Is there a bond in the 4fπu state of an electron and the charges 0.8 and 0.8?

An electron in ℝ³ has H = −½Δ − 0.8/r_A − 0.8/r_B in atomic units, with A and B fixed R apart. In ξ = (r_A+r_B)/R and η = (r_B−r_A)/R, the level that becomes 4f in the united atom, 4fπu, has axial angular momentum m = 1, no node in ξ and 2 nodes in η. With its energy E(R), does W = E + 0.64/R have a well, or dip under its limit at infinite R?

Bounds are rounded outwards (lower ones down, upper ones up), with the well's depth rounded down and distances after "good to" up. The percentage comes from the printed numbers.

At large R, 4fπu becomes the symmetric pair of n = 3 parabolic states with n₁ = 0, n₂ = 1, at −8/225. There W ≈ −0.03556 − 4/(25R) − 9/(2R²) + 45/(4R³) (uncertified), which attracts at long range through the charges 0.8 and −0.2 of the fragments.

With E = −2p²/R², 2r_Ar_B(H−E) is the sum of X = −∂(ξ²−1)∂ + 1/(ξ²−1) + p²(ξ²−1) − 1.6Rξ on ξ > 1 and Y = −∂(1−η²)∂ + 1/(1−η²) + p²(1−η²) on |η| < 1. X's lowest eigenvalue α and Y's third β grow with p and cancel at the level, so 4fπu lies above a trial energy exactly when α + β > 0 there. On Laguerre and Legendre series, X and Y are diagonal plus a sum of squares. Dropping the squares beyond a cut gives exact floors under α and β, and zeroing the coefficients beyond it gives ceilings.
An uncertified scan of the curve suggests three distances, and their energies the trial value W = −0.0523, where p² = 0.32R + 0.02615R²:
R = 15, p² ≈ 10.684: α ≥ −17 and β ≥ 18, so α + β ≥ 1.
R = 20, p² ≈ 16.860: α ≤ −22.09 and β ≤ 21.99, so α + β ≤ −0.1.
R = 25, p² ≈ 24.344: α ≥ −27.07 and β ≥ 27.27, so α + β ≥ 0.2.
So W is under −0.0523 at 20 but above it at 15 and 25, and has a minimum between. Shorter cuts at N Laguerre and L Legendre terms of the right parity show how many that takes:
N | L | W(15) ≥ | W(20) ≤ | W(25) ≥ | well? | time
2 | 3 | −0.04810 | −0.05257 | −0.05529 | undecided | 4 ms
2 | 4 | −0.04768 | −0.05263 | −0.05208 | yes | 4 ms
3 | 4 | −0.04721 | −0.05268 | −0.05187 | yes | 4 ms
3 | 5 | −0.04721 | −0.05268 | −0.05183 | yes | 4 ms

Closer triples narrow it. W(21) is at least 0.00012 under W(20) and 5.8×10⁻⁵ under W(22). W(21.2) is at least 1.9×10⁻⁶ under W(21) and 5.1×10⁻⁶ under W(21.4). W(21.16) is at least 1.5×10⁻⁸ under W(21.14) and 5.6×10⁻⁸ under W(21.18). So a minimum lies within 0.02 of 21.16, where W ≤ −0.05281.

Here are more enclosures along 4fπu. The kinetic energy T, and W's slope, which the virial theorem gives as −(W+T)/R from unrounded values, are uncertified.
R | E | W + 8/225 | T | slope
13 | [−0.0905, −0.0904] | [−0.0058, −0.0056] | 0.0901 | −0.0038
17 | [−0.0883, −0.0882] | [−0.0151, −0.0149] | 0.0714 | −0.0012
21 | [−0.0833, −0.0832] | [−0.0173, −0.0171] | 0.0534 | −3×10⁻⁵
26 | [−0.0760, −0.0759] | [−0.0159, −0.0157] | 0.0386 | 0.00049
34 | [−0.0658, −0.0657] | [−0.0115, −0.0113] | 0.0288 | 0.00053
53 | [−0.0526, −0.0525] | [−0.0050, −0.0048] | 0.0317 | 0.00017
80 | [−0.0463, −0.0462] | [−0.0028, −0.0026] | 0.0348 | 4.4×10⁻⁵

To cover the gaps between these points, note that the product RE falls as R grows, with slope −T. So a floor under E at R keeps W ≥ −0.07 inwards as far as (RE + 0.64)/(−0.07):
E(80) ≥ −0.0463 gives RW ≥ −3.064, good to 44.
E(44) ≥ −0.0572 gives RW ≥ −1.8768, good to 27.
E(27) ≥ −0.0746 gives RW ≥ −1.3742, good to 19.7.
E(19.7) ≥ −0.0851 gives RW ≥ −1.03647, good to 14.9.
E(14.9) ≥ −0.09 gives RW ≥ −0.701, good to 10.1.
E(10.1) ≥ −0.0894 gives RW ≥ −0.26294, good to 3.8.
E(3.8) ≥ −0.0818 gives RW ≥ 0.32916, good to 0.
That is 7 steps. W ≥ −0.056 takes 16 steps (50 ms). W ≥ −0.0533 takes 40 steps (0.1 s).

So the least W for R ≤ 80 is in [−0.0533, −0.05281], a gap of 2.8% of the depth 0.0172 that comes next. 4fπu is bound by at least 0.0172 hartree (0.46 eV) against −8/225. Multiplying both charges by t, at R/t, multiplies E by t² and the repulsion by t³, so it stays bound for t < 1 + 0.0172×21.16/0.64, which is at least 1.56.